An electron in a layer with an electric field and a magnetic field: hypervirial bounds

In effective atomic units, H = −½ d²/dz² + 10z + 2z² acts in the 1D continuum region 0 < z < 1, with ψ = 0 on both walls. The electric force is 10, towards the left wall. A magnetic field B = 2 lies in the plane of the walls, and the momentum along them centres its parabola at z = 0. Use moments of the density to locate E, the lowest level, and its force on the wall at z = R = 1, meaning −∂E/∂R at fixed potential.

Bounds, including intermediate ones, are rounded outwards (lower ones down, upper ones up), and the e at which the search starts is rounded down. Gaps come from the printed numbers.

With z = x and e = 2E, u = ψ obeys −u″ + Qu = eu, where Q = 20x + 4x². Let ∫u² dx = 1 and w = u′(1)². For g(0) = 0, the commutator with g∂ + ∂g gives ⟨Dg⟩ = g(1)w, where Dg = ½g‴ + 2(e − Q)g′ − Q′g. So
  g = x: w = 2e − 60⟨x⟩ − 16⟨x²⟩
  g = x²: w = 4e⟨x⟩ − 100⟨x²⟩ − 24⟨x³⟩
  g = x³: w = 6e⟨x²⟩ + 3 − 140⟨x³⟩ − 32⟨x⁴⟩
  g = x⁴: w = 8e⟨x³⟩ + 12⟨x⟩ − 180⟨x⁴⟩ − 40⟨x⁵⟩
  g = x⁵: w = 10e⟨x⁴⟩ + 30⟨x²⟩ − 220⟨x⁵⟩ − 48⟨x⁶⟩
  g = x⁶: w = 12e⟨x⁵⟩ + 60⟨x³⟩ − 260⟨x⁶⟩ − 56⟨x⁷⟩
  g = x⁷: w = 14e⟨x⁶⟩ + 105⟨x⁴⟩ − 300⟨x⁷⟩ − 64⟨x⁸⟩
  g = x⁸: w = 16e⟨x⁷⟩ + 168⟨x⁵⟩ − 340⟨x⁸⟩ − 72⟨x⁹⟩
If Dg > 0 inside and g(1) ≤ 0, the two sides have opposite signs, so no level has that e. Dg is linear in e, so checking two energies excludes all between. The windows below are placed knowing the levels, from local-energy bounds.

Since 10z + 2z² ≥ 0, and the lowest level without it is at least 4.934, E ≥ 4.934. The search therefore starts at e = 9.

g = 3x − 15x² + 19x³ − 8x⁴ has g(1) = −1 and
  Dg = e(6 − 60x + 114x² − 64x³) + 57 − 276x + 1452x² − 2300x³ + 832x⁴ + 320x⁵.
At e = 9 that is 111 − 816x + 2478x² − 2876x³ + 832x⁴ + 320x⁵, which stays above 17 on 0 < x < 1, coming closest near x = 0.81.
At e = 14 that is 141 − 1116x + 3048x² − 3196x³ + 832x⁴ + 320x⁵, which stays above 0.86 on 0 < x < 1, coming closest near x = 0.34.
This excludes 9 ≤ e ≤ 14.

g = 2x − 5x² − 18x³ + 62x⁴ − 63x⁵ + 22x⁶ has g(1) = 0 and
  Dg = e(4 − 20x − 108x² + 496x³ − 630x⁴ + 264x⁵) − 54 + 624x − 1422x² + 3960x³ − 10584x⁴ + 11380x⁵ − 2696x⁶ − 1232x⁷.
At e = 14 that is 2 + 344x − 2934x² + 10904x³ − 19404x⁴ + 15076x⁵ − 2696x⁶ − 1232x⁷, which stays above 1.4 on 0 < x < 1, coming closest near x = 0.69.
At e = 18 that is 18 + 264x − 3366x² + 12888x³ − 21924x⁴ + 16132x⁵ − 2696x⁶ − 1232x⁷, which stays above 0.57 on 0 < x < 1, coming closest near x = 0.36.
This excludes 14 ≤ e ≤ 18.

g = −8x² + 31x³ − 140x⁵ + 231x⁶ − 150x⁷ + 36x⁸ has g(1) = 0 and
  Dg = e(−32x + 186x² − 1400x⁴ + 2772x⁵ − 2100x⁶ + 576x⁷) + 93 − 3400x² + 9712x³ − 16742x⁴ + 36848x⁵ − 53340x⁶ + 32064x⁷ − 2640x⁸ − 2592x⁹.
At e = 28 that is 93 − 896x + 1808x² + 9712x³ − 55942x⁴ + 114464x⁵ − 112140x⁶ + 48192x⁷ − 2640x⁸ − 2592x⁹, which stays above 0.21 on 0 < x < 1, coming closest near x = 0.54.
At e = 34 that is 93 − 1088x + 2924x² + 9712x³ − 64342x⁴ + 131096x⁵ − 124740x⁶ + 51648x⁷ − 2640x⁸ − 2592x⁹, which stays above 0.18 on 0 < x < 1, coming closest near x = 0.65.
This excludes 28 ≤ e ≤ 34.

Local-energy bounds show that the lowest level is the only one between e = 18 and 28, with the next Δ ≈ 30.6 higher. For each degree of g, linear programs extend chains of excluded windows inwards from those two values until the steps become small, each aimed part of the way to the known level and checked exactly. On what is left, any g with g(1) = 1 puts w between the extremes of Dg.
degree | new windows | e ≥ | e ≤ | gap/Δ | w ≥ | w ≤ | seconds
4 | 0 | 18 | 28 | 0.33 | 0 | 23 | 0.1
6 | 5 | 18.6 | 24.8 | 0.20 | 7.7 | 16.1 | 0.1
8 | 11 | 19.91 | 20.73 | 0.027 | 9.4 | 10.6 | 0.3
10 | 8 | 20.32 | 20.52 | 0.0065 | 10.02 | 10.26 | 0.3
12 | 17 | 20.3786 | 20.3828 | 1.4e-4 | 10.0932 | 10.0984 | 0.6
14 | 14 | 20.38087 | 20.38103 | 5.2e-6 | 10.09610 | 10.09631 | 0.7
The best of these give 10.190435 ≤ E ≤ 10.190515, and the force w/(2R³) = w/2 lies between 5.04805 and 5.04816.

The eigenfunction has e ≈ 20.38, ⟨x⟩ ≈ 0.4490 and ⟨x²⟩ ≈ 0.2329 (uncertified), so the first relation reads w ≈ 40.76 − 26.94 − 3.73 ≈ 10.1.